H₄³⁺ as an irregular planar cluster, lowest π state: a lower bound from the local energy of a combination of Slater functions

An electron moves around these fixed nuclei, with positions (x, y, z) in bohr:
  1: charge 1 at (−0.9, 3.8, 0)
  2: charge 1 at (−5.1, −1.3, 0)
  3: charge 1 at (−0.1, −1.9, 0)
  4: charge 1 at (6.1, −0.6, 0)
E is the lowest level that is odd in z. In atomic units, without the constant repulsion between the nuclei, H = −∇²/2 + V, where V is the sum over the nuclei of −(charge)/(distance from the nucleus). The lowest such state is χ = z times a positive function, as it has no nodes beyond those that its symmetry forces. Since ∇²χ = 0, ∇²(χf) = χΔf, where Δf = ∇²f + 2∇χ·∇f/χ.
A variational calculation with many Gaussians gives E ≈ −0.6189 (computed). The task is to prove a lower bound without a basis set.

Terms that are alike share a coefficient, and are written as sums:
  Σ is over all the nuclei
  Σ_A is over nucleus 1
  Σ_B is over nucleus 2
  Σ_C is over nucleus 3
  Σ_K is over the pair (2, 3), 5.0 apart
  Σ_L is over the pair (1, 3), 5.8 apart
  Σ_M is over the pair (3, 4), 6.3 apart
  Σ_N is over the pair (1, 2), 6.6 apart
  Σ_O is over the pair (1, 4), 8.3 apart
  Σ_T is over the triple (1, 2, 3)
  Σ_U is over the triple (1, 3, 4)
Inside a sum, a, b and d are the electron's distances from the first, second and third nucleus. So |∇a| = 1 and Δa = 4/a, and c = ∇a·∇b is the cosine of the angle between the directions to the two nuclei. Also r² = x² + y² + z².

For a positive function P, which may have cusps but no kink across a surface, the local energy of φ = χP is
  W = Hφ/φ = V − ΔP/(2P).
For any state ψ of this symmetry, integration by parts gives ⟨ψ|H − W|ψ⟩ = ∫|∇ψ − ψ∇φ/φ|²/2 ≥ 0, so E ≥ inf W (Barta's inequality). If P is a linear combination of fixed functions, W ≥ a given bound is one linear constraint on the coefficients for each point, so the best bound comes from linear programs, and needs no integrals. Only a few constraints are active. Adding a multiple of f to P changes W at the rate ((V − W)f − Δf/2)/P. The sum of these rates, weighted by the active constraints' Lagrange multipliers, is the rate at which the best bound starts to change, so it gives the coefficient's sign. The exception is an f that outgrows P far away, as a negative coefficient would then make P negative. Limits are for ε → 0⁺. Where W diverges, the constraint is that its leading coefficient is not negative, and the rates are those of that coefficient. The rates use the printed coefficients. Multipliers and optimized values are only computed. The multipliers add up to 1, apart from those where W diverges, and negligible ones are left out. “Proved” means that P > 0 and W ≥ the bound were verified for all configurations by interval arithmetic on boxes, with 1/r as a coordinate far away, and with each pole bounded through its coefficient. Proved bounds are rounded down, and the gaps and their percentages come from the bounds and E as printed.

Far away, W tends to −k²/2 if P falls off as exp(−kr), so the bound can only approach E if k ≤ √(−2E) ≈ 1.11. Start with equal orbitals on all the nuclei, P = Σ(exp(−a)). At a nucleus, W has a pole with coefficient 2/P minus the charge. For one nucleus of each kind:
  nucleus 1: P ≈ 1.005, coefficient 0.990
  nucleus 2: P ≈ 1.008, coefficient 0.984
  nucleus 3: P ≈ 1.011, coefficient 0.978
  nucleus 4: P ≈ 1.002, coefficient 0.996
No pole is negative, and E ≥ −0.92 is proved, which leaves a gap of 0.30 to the computed E. W is lowest at (−2.1, 0.6, 0), 3.2 from nucleus 3, which is constraint (1).

Each new term comes from a scan of simple ones, with exponents and constants sized from the variational calculation. Every candidate in turn is added, with all the coefficients roughly optimized, and is set aside if that fails or makes them very large. One of the rest is picked by how close its bound comes to the computed E, with a penalty for a long formula. The other candidates shown are sampled afterwards, favouring those that gain, but leaving out any that beat it or nearly tie. Pairs of the candidates shown are tried too, though some may be skipped. A pair is kept only if it looks clearly better than those tried that include the term picked and have no tiny coefficient. The search also tries dropping a term that it added earlier. These tries are reported only when they are adopted.

Round 1. About 180 candidates are tried for a term βf, including these:
  f = Σ_L(ab exp(−1.5a − 1.5b)), Δf = Σ_L((4a/b + 4b/a − 9a − 9b + 2c + 4.5ab − 3ac − 3bc + 4.5abc) exp(−1.5a − 1.5b)).
  f = Σ_L(ab exp(−0.75a − 0.75b)), Δf = Σ_L((4a/b + 4b/a − 1.5a(3 + c) − 1.5b(3 + c) + 2c + 1.125ab(1 + c)) exp(−0.75a − 0.75b)).
  f = Σ_L(exp(−0.5a − 0.5b)/(a + b)), Δf = Σ_L((−2/(a(a + b)) − 2/(b(a + b)) + 0.5(1 + c)/(a + b) − 4/(a(a + b)²) − 4/(b(a + b)²) + 2(1 + c)/(a + b)² + 4(1 + c)/(a + b)³) exp(−0.5a − 0.5b)).
  f = Σ_K(b² exp(−a)), Δf = Σ_K((10 − 4b²/a + b² − 4bc) exp(−a)). It outgrows P far away, so β ≥ 0.
With all the coefficients optimized again:
  f | rate at (1) | best β | bound
  Σ_L(ab exp(−1.5a − 1.5b)) | 0.0039 | 23 | −0.882
  Σ_L(ab exp(−0.75a − 0.75b)) | 0.33 | 2.8 | −0.793
  Σ_L(exp(−0.5a − 0.5b)/(a + b)) | 0.026 | 25 | −0.815
  Σ_K(b² exp(−a)) | −1.7 | no gain (meaning under about 1% of what is left to gain)
Keep Σ_L(ab exp(−0.75a − 0.75b)), so that P = Σ(exp(−a)) + β Σ_L(ab exp(−0.75a − 0.75b)).
With β = 3, E ≥ −0.794 is proved, which leaves a gap of 0.18.
At the optimum, the active constraint is:
  (1) (−2.7, −1.6, 0), 2.4 from nucleus 2: multiplier 1

Round 2. About 180 candidates are tried for a term γf, including these:
  f = Σ_O(a exp(−b)), Δf = Σ_O((4/a − 4a/b + a − 2c) exp(−b)). It outgrows P far away, so γ ≥ 0.
  f = Σ_O((a − b)² exp(−0.5a − 0.5b)), Δf = Σ_O((8(a − b)/a − 2(a − b)²/a − 8(a − b)/b − 2(a − b)²/b + 4(1 − c) + 0.5(1 + c)(a − b)²) exp(−0.5a − 0.5b)).
  f = Σ_B(a³ exp(−a)), Δf = Σ_B((18a − 10a² + a³) exp(−a)). It outgrows P far away, so γ ≥ 0.
  f = Σ_L((a − b)² exp(−0.5a − 0.5b)), Δf = Σ_L((8(a − b)/a − 2(a − b)²/a − 8(a − b)/b − 2(a − b)²/b + 4(1 − c) + 0.5(1 + c)(a − b)²) exp(−0.5a − 0.5b)).
  f = x² exp(−1.5√(10 + r²)), Δf = (2 + 2.25r²x²/(10 + r²) + 1.5r²x²/((10 + r²)√(10 + r²)) − 13.5x²/√(10 + r²)) exp(−1.5√(10 + r²)).
  f = x² exp(−√(10 + r²))/(10 + r²), Δf = (2/(10 + r²) − 9x²/((10 + r²)√(10 + r²)) − 18x²/(10 + r²)² + r²x²/(10 + r²)² + 5r²x²/((10 + r²)²√(10 + r²)) + 8r²x²/(10 + r²)³) exp(−√(10 + r²)).
  f = Σ_N(exp(−0.5a − 0.5b)/(a + b)), Δf = Σ_N((−2/(a(a + b)) − 2/(b(a + b)) + 0.5(1 + c)/(a + b) − 4/(a(a + b)²) − 4/(b(a + b)²) + 2(1 + c)/(a + b)² + 4(1 + c)/(a + b)³) exp(−0.5a − 0.5b)).
With all the coefficients optimized again:
  f | rate at (1) | best γ | bound
  Σ_O(a exp(−b)) | −0.0018 | no gain
  Σ_O((a − b)² exp(−0.5a − 0.5b)) | −0.011 | no gain
  Σ_B(a³ exp(−a)) | −1.3 | no gain
  Σ_L((a − b)² exp(−0.5a − 0.5b)) | 0.038 | 0.15 | −0.790
  x² exp(−1.5√(10 + r²)) | 0.016 | 1.8 | −0.762
  x² exp(−√(10 + r²))/(10 + r²) | 0.0069 | 3.5 | −0.766
  Σ_N(exp(−0.5a − 0.5b)/(a + b)) | 0.0010 | 15 | −0.787
Keep x² exp(−1.5√(10 + r²)), so that P = Σ(exp(−a)) + β Σ_L(ab exp(−0.75a − 0.75b)) + γx² exp(−1.5√(10 + r²)).
With γ = 2 and β = 1, E ≥ −0.764 is proved, which leaves a gap of 0.15.
At the optimum, the active constraints are:
  (1) (0.5, 0.1, 6), 6.4 from nucleus 3: multiplier 0.64
  (2) (−2.7, −2, 0), 2.5 from nucleus 2: multiplier 0.36

Round 3. So far k = 1. Try other values in P = Σ(exp(−ka)) + β Σ_L(ab exp(−0.75a − 0.75b)) + γx² exp(−1.5√(10 + r²)), optimizing the coefficients for each:
  k = 0.8: −0.738
  k = 0.89: −0.732
  k = 0.96: −0.748
  k = 1: −0.762
  k = 1.1: −0.810
Keep k = 0.89, so that P = Σ(exp(−0.89a)) + β Σ_L(ab exp(−0.75a − 0.75b)) + γx² exp(−1.5√(10 + r²)).
With γ = 5 and β = 2, E ≥ −0.735 is proved, which leaves a gap of 0.12.

Round 4. About 180 candidates are tried for a term δf, including these:
  f = x exp(−0.89√(30 + r²))/(30 + r²), Δf = (−6.23x/((30 + r²)√(30 + r²)) − 14x/(30 + r²)² + 0.7921r²x/(30 + r²)² + 4.45r²x/((30 + r²)²√(30 + r²)) + 8r²x/(30 + r²)³) exp(−0.89√(30 + r²)).
  f = Σ_T(exp(−0.3a − 0.3b − 0.3d)).
  f = Σ_O(exp(−0.445a − 0.89b)), Δf = Σ_O((−1.78/a − 3.56/b + 0.198025(5 + 4c)) exp(−0.445a − 0.89b)).
  f = Σ_L(exp(−0.89b)/(10 + a)), Δf = Σ_L((−3.56/(b(10 + a)) + 0.7921/(10 + a) − 4/(a(10 + a)²) + 1.78c/(10 + a)² + 2/(10 + a)³) exp(−0.89b)).
  f = Σ_L((a − b)² exp(−0.445a − 0.445b)), Δf = Σ_L((8(a − b)/a − 1.78(a − b)²/a − 8(a − b)/b − 1.78(a − b)²/b + 4(1 − c) + 0.39605(1 + c)(a − b)²) exp(−0.445a − 0.445b)).
  f = Σ_A(exp(−0.89a)/(10 + a)), Δf = Σ_A((−3.56/(a(10 + a)) + 0.7921/(10 + a) − 4/(a(10 + a)²) + 1.78/(10 + a)² + 2/(10 + a)³) exp(−0.89a)).
  f = x exp(−0.89√(10 + r²))/(10 + r²), Δf = (−6.23x/((10 + r²)√(10 + r²)) − 14x/(10 + r²)² + 0.7921r²x/(10 + r²)² + 4.45r²x/((10 + r²)²√(10 + r²)) + 8r²x/(10 + r²)³) exp(−0.89√(10 + r²)).
With all the coefficients optimized again:
  f | best δ | bound
  x exp(−0.89√(30 + r²))/(30 + r²) | −23 | −0.731
  Σ_T(exp(−0.3a − 0.3b − 0.3d)) | 3.1 | −0.699
  Σ_O(exp(−0.445a − 0.89b)) | no gain
  Σ_L(exp(−0.89b)/(10 + a)) | 1.8 | −0.730
  Σ_L((a − b)² exp(−0.445a − 0.445b)) | no gain
  Σ_A(exp(−0.89a)/(10 + a)) | −4.6 | −0.729
  x exp(−0.89√(10 + r²))/(10 + r²) | no gain
Keep Σ_T(exp(−0.3a − 0.3b − 0.3d)), so that P = Σ(exp(−0.89a)) + β Σ_L(ab exp(−0.75a − 0.75b)) + γx² exp(−1.5√(10 + r²)) + δ Σ_T(exp(−0.3a − 0.3b − 0.3d)).
With δ = 3, γ = 4 and β = 1.5, E ≥ −0.701 is proved, which leaves a gap of 0.082.
At the optimum, the active constraints are:
  (1) (3.3, −2.8, 0), 3.5 from nucleus 3: multiplier 0.61
  (2) (0.06, −0.14, 0), 1.8 from nucleus 3: multiplier 0.26
  (3) (−2.7, −2.8, 0), 2.8 from nuclei 2 and 3: multiplier 0.13

Round 5. About 180 candidates are tried for a term ηf, including these:
  f = Σ_O(exp(−0.89a)/(10 + b)), Δf = Σ_O((−3.56/(a(10 + b)) + 0.7921/(10 + b) − 4/(b(10 + b)²) + 1.78c/(10 + b)² + 2/(10 + b)³) exp(−0.89a)).
  f = Σ_M(a exp(−0.89b)), Δf = Σ_M((4/a − 3.56a/b + 0.7921a − 1.78c) exp(−0.89b)). It outgrows P far away, so η ≥ 0.
  f = Σ_O(exp(−0.178a − 0.712b)), Δf = Σ_O((−0.712/a − 2.848/b + 0.031684(17 + 8c)) exp(−0.178a − 0.712b)).
  f = Σ_U(exp(−0.3a − 0.3b − 0.3d)).
  f = x exp(−0.89√(30 + r²))/(30 + r²).
  f = Σ_C(exp(−1.5a)), Δf = Σ_C((2.25 − 6/a) exp(−1.5a)).
With all the coefficients optimized again:
  f | rates at (1), (2), (3) | weighted sum | best η | bound
  Σ_O(exp(−0.89a)/(10 + b)) | −0.00015, −0.0013, −0.00018 | −0.00045 | −5.5 | −0.697
  Σ_M(a exp(−0.89b)) | −0.41, −0.020, −0.0013 | −0.26 | no gain
  Σ_O(exp(−0.178a − 0.712b)) | 0.0087, −0.0049, −0.00066 | 0.0039 | 1.2 | −0.697
  Σ_U(exp(−0.3a − 0.3b − 0.3d)) | 0.014, 0.0058, −0.0029 | 0.0097 | 8.0 | −0.670
  x exp(−0.89√(30 + r²))/(30 + r²) | 0.00020, 0.000010, −0.000039 | 0.00012 | 500 | −0.676
  Σ_C(exp(−1.5a)) | −0.017, 0.015, −0.018 | −0.0088 | −0.26 | −0.697
Keep Σ_U(exp(−0.3a − 0.3b − 0.3d)), so that P = Σ(exp(−0.89a)) + β Σ_L(ab exp(−0.75a − 0.75b)) + γx² exp(−1.5√(10 + r²)) + δ Σ_T(exp(−0.3a − 0.3b − 0.3d)) + η Σ_U(exp(−0.3a − 0.3b − 0.3d)).
With η = 8, δ = 15, γ = −0.2 and β = −1, E ≥ −0.671 is proved, which leaves a gap of 0.052.
At the optimum, the active constraints are:
  (1) (−2.1, −3.4, 0), 2.5 from nucleus 3: multiplier 0.67
  (2) (0.9, −0.9, 1.9), 2.4 from nucleus 3: multiplier 0.3
  (3) (2.5, −2.5, 0), 2.7 from nucleus 3: multiplier 0.03

Round 6. The term Σ_L(ab exp(−0.75a − 0.75b)) now adds little, as the others alone can reach −0.671.
Drop it, so that P = Σ(exp(−0.89a)) + γx² exp(−1.5√(10 + r²)) + δ Σ_T(exp(−0.3a − 0.3b − 0.3d)) + η Σ_U(exp(−0.3a − 0.3b − 0.3d)).
With η = 7, δ = 15 and γ = 2, E ≥ −0.674 is proved, which leaves a gap of 0.055.
At the optimum, the active constraints are:
  (1) (−2.2, −3.5, 0), 2.6 from nucleus 3: multiplier 0.65
  (2) (0.5, −1.3, 2.2), 2.4 from nucleus 3: multiplier 0.18
  (3) (2.7, −3.1, 0), 3.0 from nucleus 3: multiplier 0.17

Round 7. About 180 candidates are tried for a term βf, including these:
  f = Σ_K(exp(−0.178a − 0.712b)), Δf = Σ_K((−0.712/a − 2.848/b + 0.031684(17 + 8c)) exp(−0.178a − 0.712b)).
  f = Σ_C(a³ exp(−0.89a)), Δf = Σ_C((18a − 8.9a² + 0.7921a³) exp(−0.89a)). It outgrows P far away, so β ≥ 0.
  f = Σ_M(exp(−0.712a − 0.178b)), Δf = Σ_M((−2.848/a − 0.712/b + 0.031684(17 + 8c)) exp(−0.712a − 0.178b)).
  f = Σ_N(exp(−0.178a − 0.712b)), Δf = Σ_N((−0.712/a − 2.848/b + 0.031684(17 + 8c)) exp(−0.178a − 0.712b)).
  f = Σ_O(exp(−0.712a − 0.178b)), Δf = Σ_O((−2.848/a − 0.712/b + 0.031684(17 + 8c)) exp(−0.712a − 0.178b)).
  f = Σ_L(a² exp(−0.89b)), Δf = Σ_L((10 − 3.56a²/b + 0.7921a² − 3.56ac) exp(−0.89b)). It outgrows P far away, so β ≥ 0.
With all the coefficients optimized again:
  f | rates at (1), (2), (3) | weighted sum | best β | bound
  Σ_K(exp(−0.178a − 0.712b)) | 0.033, 0.0089, −0.0036 | 0.022 | 3.5 | −0.650
  Σ_C(a³ exp(−0.89a)) | −0.99, −1.4, −0.44 | −0.97 | no gain
  Σ_M(exp(−0.712a − 0.178b)) | −0.0032, 0.018, 0.047 | 0.0092 | 1.4 | −0.666
  Σ_N(exp(−0.178a − 0.712b)) | −0.0058, −0.0030, −0.0010 | −0.0045 | −1.6 | −0.665
  Σ_O(exp(−0.712a − 0.178b)) | −0.00085, −0.0028, −0.0014 | −0.0013 | −1.0 | −0.670
  Σ_L(a² exp(−0.89b)) | 1.7, 0.085, 2.4 | 1.5 | 0.0097 | −0.666
Keep Σ_K(exp(−0.178a − 0.712b)), so that P = Σ(exp(−0.89a)) + γx² exp(−1.5√(10 + r²)) + δ Σ_T(exp(−0.3a − 0.3b − 0.3d)) + η Σ_U(exp(−0.3a − 0.3b − 0.3d)) + β Σ_K(exp(−0.178a − 0.712b)).
With β = 3, η = 16, δ = 12 and γ = 1.5, E ≥ −0.651 is proved, which leaves a gap of 0.032.
At the optimum, the active constraints are:
  (1) (−3.6, −2.7, 0.7), 2.2 from nucleus 2: multiplier 0.57
  (2) (2.7, −3.4, 0), 3.2 from nucleus 3: multiplier 0.35
  (3) (−0.1, −0.2, 2.4), 2.9 from nucleus 3: multiplier 0.08

Round 8. The term x² exp(−1.5√(10 + r²)) now adds little, as the others alone can reach −0.651.
Drop it, so that P = Σ(exp(−0.89a)) + δ Σ_T(exp(−0.3a − 0.3b − 0.3d)) + η Σ_U(exp(−0.3a − 0.3b − 0.3d)) + β Σ_K(exp(−0.178a − 0.712b)).
With β = 3, η = 17 and δ = 12, E ≥ −0.651 is proved, which leaves a gap of 0.032.
At the optimum, the active constraints are:
  (1) (−3.5, −2.6, 0.8), 2.2 from nucleus 2: multiplier 0.6
  (2) (2.6, −3.3, 0), 3.0 from nucleus 3: multiplier 0.4

Round 9. About 180 candidates are tried for a term γf, including these:
  f = Σ_K(exp(−0.445a − 0.445b)), Δf = Σ_K((−1.78/a − 1.78/b + 0.39605(1 + c)) exp(−0.445a − 0.445b)).
  f = Σ_C(exp(−0.89a)/(3 + a)), Δf = Σ_C((−3.56/(a(3 + a)) + 0.7921/(3 + a) − 4/(a(3 + a)²) + 1.78/(3 + a)² + 2/(3 + a)³) exp(−0.89a)).
  f = Σ_B(a² exp(−1.5a)), Δf = Σ_B((10 − 12a + 2.25a²) exp(−1.5a)).
  f = Σ_N((b − a) exp(−0.89b)), Δf = Σ_N((−4/a + 4/b − 3.56(b − a)/b + 1.78(c − 1) + 0.7921(b − a)) exp(−0.89b)).
  f = Σ_K((a − b) exp(−0.89a)), Δf = Σ_K((4/a − 3.56(a − b)/a − 4/b + 1.78(c − 1) + 0.7921(a − b)) exp(−0.89a)).
  f = Σ_N((a + b) exp(−0.445a − 0.445b)), Δf = Σ_N((4/a − 1.78(a + b)/a + 4/b − 1.78(a + b)/b − 1.78(1 + c) + 0.39605(1 + c)(a + b)) exp(−0.445a − 0.445b)). It outgrows P far away, so γ ≥ 0.
  f = Σ_O((a² − b²) exp(−1.5a)), Δf = Σ_O((−12a + 6b²/a + 2.25a² − 2.25b² + 6bc) exp(−1.5a)).
With all the coefficients optimized again:
  f | rates at (1), (2) | weighted sum | best γ | bound
  Σ_K(exp(−0.445a − 0.445b)) | 0.027, −0.0028 | 0.015 | 0.59 | −0.646
  Σ_C(exp(−0.89a)/(3 + a)) | −0.0029, −0.00096 | −0.0021 | −2.0 | −0.647
  Σ_B(a² exp(−1.5a)) | 0.065, −0.00066 | 0.039 | 0.22 | −0.646
  Σ_N((b − a) exp(−0.89b)) | −0.084, 0.00065 | −0.050 | −0.064 | −0.649
  Σ_K((a − b) exp(−0.89a)) | 0.19, −0.0026 | 0.11 | 0.083 | −0.645
  Σ_N((a + b) exp(−0.445a − 0.445b)) | −0.014, −0.0071 | −0.011 | no gain
  Σ_O((a² − b²) exp(−1.5a)) | 0.0025, −0.00033 | 0.0014 | no gain
Keep Σ_K((a − b) exp(−0.89a)), so that P = Σ(exp(−0.89a)) + δ Σ_T(exp(−0.3a − 0.3b − 0.3d)) + η Σ_U(exp(−0.3a − 0.3b − 0.3d)) + β Σ_K(exp(−0.178a − 0.712b)) + γ Σ_K((a − b) exp(−0.89a)).
With γ = 0.08, β = 3.6, η = 24 and δ = 13, E ≥ −0.646 is proved, which leaves a gap of 0.027.

In all, P = Σ(exp(−0.89a)) + 13 Σ_T(exp(−0.3a − 0.3b − 0.3d)) + 24 Σ_U(exp(−0.3a − 0.3b − 0.3d)) + 3.6 Σ_K(exp(−0.178a − 0.712b)) + 0.08 Σ_K((a − b) exp(−0.89a))
gives E ≥ −0.646. The gap is 4.4% of the binding energy, −E.